Effective mass along ∇x from the ground state's density, in a hexagonal lattice with space group P622

In the infinite continuum, H = −∇² + (∇²√ρ)/√ρ has ground state √ρ, where

ρ = 1 + 0.06 C₁ + 0.25 C₂ − 0.15 C₃
C₁ = cos x + cos y + cos(x − y)
C₂ = cos z
C₃ = [cos(3x − 2y) − cos(3x − y) − cos(2x − 3y) + cos(2x + y) + cos(x − 3y) − cos(x + 2y)] sin z

The coordinates are the phases of the reciprocal basis vectors, in which ∇² = ∂x² + ∂x∂y + ∂y² + 1.5∂z². For small k along ∇x the lowest band is φ|k|². Bound φ = m/m*, which is also a mean-field condensate's superfluid fraction at this density.

Bounds and percentage ranges are rounded outwards (lower limits down, upper ones up). Percentages come from the printed numbers.

For periodic u, the state √ρ exp(iκ(x + u)) has energy κ²J, where J = ⟨ρ|∇(x + u)|²⟩ is a mean over the cell. The best u is exact to order κ², so φ = min J. Subdividing the cell proves 0.33 ≤ ρ ≤ 1.6, so φ ≥ 0.33. By Cauchy–Schwarz, any conserved current also gives a lower bound. A uniform one gives φ ≥ 1/⟨1/ρ⟩ ≥ 0.91. At fixed x, ρ averages to 1 + 0.06 cos x, so the best u(x) gives the harmonic mean of that, φ ≤ 0.999.

Any u has a residual r = ∇·ρ∇(x + u), and correcting it would lower J by exactly ⟨r (−∇·ρ∇)⁻¹ r⟩. Replacing ρ there by its extremes puts the minimum between J − R/0.33 and J − R/1.6, where R = ⟨r (−∇²)⁻¹ r⟩. These 28 waves are needed, with −∇²f = tf:

wave | t | mean square
f₁ = sin x | 1 | 1/2
f₂ = sin y + sin(x − y) | 1 | 1
f₃ = sin(3x − y) sin z − sin(2x + y) sin z | 8.5 | 1/2
f₄ = sin(3x − 2y) sin z − sin(x + 2y) sin z | 8.5 | 1/2
f₅ = sin(2x − 3y) sin z + sin(x − 3y) sin z | 8.5 | 1/2
f₆ = sin(2x − y) sin z − sin(x + y) sin z | 4.5 | 1/2
f₇ = sin(3x − 2y) + sin(x + 2y) | 7 | 1
f₈ = sin(2x − 3y) − sin(x − 3y) | 7 | 1
f₉ = sin y cos 2z + sin(x − y) cos 2z | 7 | 1/2
f₁₀ = sin(4x − 2y) + sin(2x + 2y) | 12 | 1
f₁₁ = sin(3x − y) sin 2z − sin(2x + y) sin 2z | 13 | 1/2
f₁₂ = sin(3x − 2y) cos 2z + sin(x + 2y) cos 2z | 13 | 1/2
f₁₃ = sin(2x − 3y) cos 2z − sin(x − 3y) cos 2z | 13 | 1/2
f₁₄ = sin(4x − 2y) sin z − sin(2x + 2y) sin z | 13.5 | 1/2
f₁₅ = sin(4x − y) sin z − sin(3x + y) sin z | 14.5 | 1/2
f₁₆ = sin 4y + sin(4x − 4y) | 16 | 1
f₁₇ = sin(4x − 2y) cos 2z + sin(2x + 2y) cos 2z | 18 | 1/2
f₁₈ = sin(5x − y) + sin(4x + y) | 21 | 1
f₁₉ = sin(5x − 4y) + sin(x + 4y) | 21 | 1
f₂₀ = sin 4y cos 2z + sin(4x − 4y) cos 2z | 22 | 1/2
f₂₁ = sin 5x | 25 | 1/2
f₂₂ = sin(6x − 3y) + sin(3x + 3y) | 27 | 1
f₂₃ = sin(5x − y) cos 2z + sin(4x + y) cos 2z | 27 | 1/2
f₂₄ = sin(5x − 4y) cos 2z + sin(x + 4y) cos 2z | 27 | 1/2
f₂₅ = sin(6x − 2y) + sin(4x + 2y) | 28 | 1
f₂₆ = sin 5x cos 2z | 31 | 1/4
f₂₇ = sin(6x − 3y) cos 2z + sin(3x + 3y) cos 2z | 33 | 1/2
f₂₈ = sin(6x − 2y) cos 2z + sin(4x + 2y) cos 2z | 34 | 1/2

∇x·∇C₁ = −f₁ − 0.5 f₂, ∇x·∇C₂ = 0 and ∇x·∇C₃ = 2.5 f₃ − 2 f₄ + 0.5 f₅. So u = 0 has r = −0.06 f₁ − 0.03 f₂ − 0.375 f₃ + 0.3 f₄ − 0.075 f₅ and R = 0.06²×(1/2)/1 + 0.03²×1/1 + 0.375²×(1/2)/8.5 + 0.3²×(1/2)/8.5 + 0.075²×(1/2)/8.5 ≈ 0.016597, giving 0.949 ≤ φ ≤ 0.990. Next vary u in f₃.

−∇·(C₁∇f₃) = 4 f₄ + 3 f₆ + (21/4) f₁₄ + (11/2) f₁₅
−∇·(C₂∇f₃) = 5 f₁₁
−∇·(C₃∇f₃) = (1/8) f₂ − (7/8) f₇ − (7/8) f₈ − (7/8) f₉ + (3/2) f₁₀ + (13/8) f₁₂ + (13/8) f₁₃ + 2 f₁₆ − (9/4) f₁₇ − (21/8) f₁₈ − (21/8) f₁₉ − (11/4) f₂₀ + (25/4) f₂₁ + (27/8) f₂₂ + (27/8) f₂₃ + (27/8) f₂₄ − (7/2) f₂₅ − (31/4) f₂₆ − (33/8) f₂₇ + (17/4) f₂₈

With coefficient c₃, J = 1 + 0.375 c₃ + 4.25 c₃². Near its minimum, u = −0.044 f₃ has J ≈ 0.9917 and
r = −0.06 f₁ − 0.030825 f₂ − 0.001 f₃ + 0.31056 f₄ − 0.075 f₅ + 0.00792 f₆ + 0.005775 f₇ + 0.005775 f₈ + 0.005775 f₉ − 0.0099 f₁₀ + 0.055 f₁₁ − 0.010725 f₁₂ − 0.010725 f₁₃ + 0.01386 f₁₄ + 0.01452 f₁₅ − 0.0132 f₁₆ + 0.01485 f₁₇ + 0.017325 f₁₈ + 0.017325 f₁₉ + 0.01815 f₂₀ − 0.04125 f₂₁ − 0.022275 f₂₂ − 0.022275 f₂₃ − 0.022275 f₂₄ + 0.0231 f₂₅ + 0.05115 f₂₆ + 0.027225 f₂₇ − 0.02805 f₂₈.
Then R ≈ 0.00911 (its largest parts being 62% from f₄, 20% from f₁ and 10% from f₂), so 0.964 ≤ φ ≤ 0.987. The best u has the symmetry of ∇x·∇ρ, and all such waves up to a cutoff give:

symmetrized waves in u | J ≤ | φ ≥ | φ ≤ | width/(1 − φ) | time
26 with t ≤ 8.5 | 0.9830 | 0.9808 | 0.9826 | 10% | 1 ms
59 with t ≤ 14.5 | 0.9827 | 0.9813 | 0.9824 | 6.2% | 2 ms
135 with t ≤ 26.5 | 0.98245 | 0.98168 | 0.98230 | 3.5% | 4 ms
303 with t ≤ 44.5 | 0.982163 | 0.982106 | 0.982151 | 0.25% | 9 ms

So 1.018173 ≤ m*/m ≤ 1.018221. The table's percentages take 1 − φ as 0.017849. Second order in ρ − 1 gives 1 − 0.016597, which is provably too high, by 7.0% to 7.3% of 1 − φ. Along ∇z, φ lies in [0.9611, 0.9612], so that direction is heavier.

Changing the modulation gives:

ρ | second order | certified φ
1 + 0.03 C₁ + 0.125 C₂ − 0.075 C₃ | 0.9959 | [0.9957, 0.9958]
1 + 0.25 C₂ − 0.15 C₃ | 0.9861 | [0.9853, 0.9855]
1 + 0.06 C₁ − 0.15 C₃ | 0.9834 | [0.9824, 0.9825]
1 + 0.06 C₁ + 0.25 C₂ | 0.9973 | [0.9972, 0.9973]